How many s, p, d, f and g electrons does Lr⁵¹⁺ have?

Lr⁵¹⁺ (tellurium-like lawrencium) has 52 electrons and a fixed nucleus, with H = Σᵢ(−½∇ᵢ² − 103/rᵢ) + W (continuum, nonrelativistic, atomic units), where W sums 1/rᵢⱼ over 1326 pairs. Let n count the electrons with orbital angular momentum l. Bound ⟨n⟩ in an exact ground state, of energy E.

Bounds are rounded outwards (lower ones down, upper ones up). The gap and percentages come from the printed numbers.

The Hartree–Fock determinant [Kr] 4d¹⁰ 4f⁶ ⁷F gives E ≤ −31850. So for any number t, a lower bound L on H + tn gives, in the ground state, t⟨n⟩ ≥ L − E ≥ L + 31850. Smearing the 52 electrons to Gaussians of width s lowers their repulsion, and their difference from a screening charge (charges q shaped like exp(−r²/a²)) has a positive Coulomb energy. Dropping that square gives Onsager's inequality W ≥ Σᵢu(rᵢ) − D, with u(r) = maxₛ[Σq erf(r/√(a² + s²))/r − 1/(√(2π)s)] and D = ΣΣqq′/√(π(a² + a′²)). That leaves independent electrons, whose lowest levels we add up. At t = 0, (q, a) = (1.7, 0.014), (5.5, 0.039), (15.5, 0.095), (29.2, 0.24) gives D ≤ 7275.82 (the unrounded sum of self-energies near 82.4, 309, 1009, 1417 and cross terms near 255, 310, 233, 937, 745, 1979). At a few radii, with one term for each Gaussian and the smeared electron's self-energy last, adding the terms as rounded:

r | best s | u(r) | screened charge 103 − ru
0.01 | 0.010 | 100 + 151 + 182 + 137 − 40 = 530 | 97.7
0.02 | 0.013 | 73 + 140 + 180 + 137 − 31 = 499 | 93.0
0.05 | 0.022 | 33.8 + 97.4 + 164.8 + 134.8 − 18.1 = 412.7 | 82.4
0.1 | 0.035 | 17.0 + 54.6 + 129.8 + 128.5 − 11.4 = 318.5 | 71.2
0.2 | 0.062 | 8.5 + 27.5 + 76.5 + 108.9 − 6.4 = 215.0 | 60.0
0.5 | 0.17 | 3.40 + 11.00 + 30.99 + 57.45 − 2.35 = 100.49 | 52.8

Lower bounds on the filled levels of −½∇² − 103/r + u are 1s² −4789.17, 2s² −928.84, 2p⁶ −906.74, 3s² −308.08, 3p⁶ −296.87, 3d¹⁰ −275.56, 4s² −137.86, 4p⁶ −132.43, 4d¹⁰ −122.30, 4f⁶ −108.84, so E ≥ −24975.78 − 7275.82 ≥ −32252. That gap, 402 or 1.3% of the upper bound's size, gets divided by t, so t can't be small, while a large t distorts the atom.

The term tn shifts every level of one l by t, so t > 0 bounds the count from below and t < 0 from above. Each time the screening is refitted and the levels are refilled. An l that the determinant leaves empty is only lowered. The table has the best t tried from a round series, and, if that gives information, a smaller and a larger one.

l | t | L | count
s | 100 | −31594 | ≥ 2.5
s | 200 | −30995 | ≥ 4.2
s | 500 | −29794 | ≥ 4.1
s | −50 | −32689 | ≤ 16.8
s | −100 | −33305 | ≤ 14.6
s | −200 | −35670 | ≤ 19.1
p | 100 | −30909 | ≥ 9.4
p | 200 | −29732 | ≥ 10.5
p | 500 | −27817 | ≥ 8.0
p | −30 | −32792 | ≤ 31.4
p | −70 | −33716 | ≤ 26.7
p | −150 | −36280 | ≤ 29.6
d | 100 | −31054 | ≥ 7.9
d | 200 | −30054 | ≥ 8.9
d | 500 | −29836 | ≥ 4.0
d | −30 | −32852 | ≤ 33.4
d | −70 | −33842 | ≤ 28.5
d | −150 | −36450 | ≤ 30.7
f | 10000 | −32042 | ≥ −0.1 (no information)
f | −30 | −32562 | ≤ 23.8
f | −70 | −33148 | ≤ 18.6
f | −150 | −35052 | ≤ 21.4
g | −30 | −32252 | ≤ 13.4
g | −70 | −32365 | ≤ 7.4
g | −150 | −34041 | ≤ 14.7

With the s levels raised by 200, (q, a) = (1.7, 0.014), (5.5, 0.04), (15, 0.095), (29.8, 0.24) gives D ≤ 7208.76 and, per electron, the lower bounds 1s² −4595.24, 2p⁶ −910.31, 2s² −731.90, 3p⁶ −298.06, 3d¹⁰ −276.97, 4p⁶ −132.61, 4d¹⁰ −122.51, 3s² −109.13, 4f⁸ −109.02, so H + tn ≥ −23785.38 − 7208.76 ≥ −30995. Compared with t = 0, the filling has 2 more in 4f, with 2 fewer in 4s. Hence the s count is ≥ (−30995 + 31850)/200 ≥ 4.2.

With the p levels lowered by 70, (q, a) = (2, 0.015), (7.1, 0.045), (18.2, 0.11), (24.4, 0.3) gives D ≤ 6876.86 and, per electron, the lower bounds 1s² −4798.17, 2p⁶ −986.05, 2s² −938.30, 3p⁶ −376.27, 3s² −317.38, 3d¹⁰ −285.18, 4p⁶ −208.22, 5p⁶ −147.50, 4s² −143.54, 4d¹⁰ −128.43, so H + tn ≥ −26839.12 − 6876.86 ≥ −33716. Compared with t = 0, the filling has 6 more in 5p, with 6 fewer in 4f. Hence the p count is ≤ (−33716 + 31850)/(−70) ≤ 26.7.

With the d levels lowered by 70, (q, a) = (2.3, 0.016), (10.6, 0.055), (19.1, 0.14), (19.6, 0.36) gives D ≤ 6641.52 and, per electron, the lower bounds 1s² −4807.30, 2s² −944.76, 2p⁶ −922.84, 3d¹⁰ −360.62, 3s² −322.45, 3p⁶ −311.51, 4d¹⁰ −201.87, 4s² −146.83, 5d¹⁰ −144.32, 4p² −141.57, so H + tn ≥ −27200.02 − 6641.52 ≥ −33842. Compared with t = 0, the filling has 10 more in 5d, with 4 fewer in 4p and 6 fewer in 4f. Hence the d count is ≤ (−33842 + 31850)/(−70) ≤ 28.5.

Taking the best rows, and that each count lies between 0 and 52:

l | determinant | certified
s | 2 + 2 + 2 + 2 | 4.2 to 14.6
p | 6 + 6 + 6 | 10.5 to 26.7
d | 10 + 10 | 8.9 to 28.5
f | 6 | 0.0 to 18.6
g | 0 | 0.0 to 7.4

The lower bounds account for 23.6 of the 52 electrons, or 45%. The table shows a positive mean count for s, p and d, and leaves that open for f and g.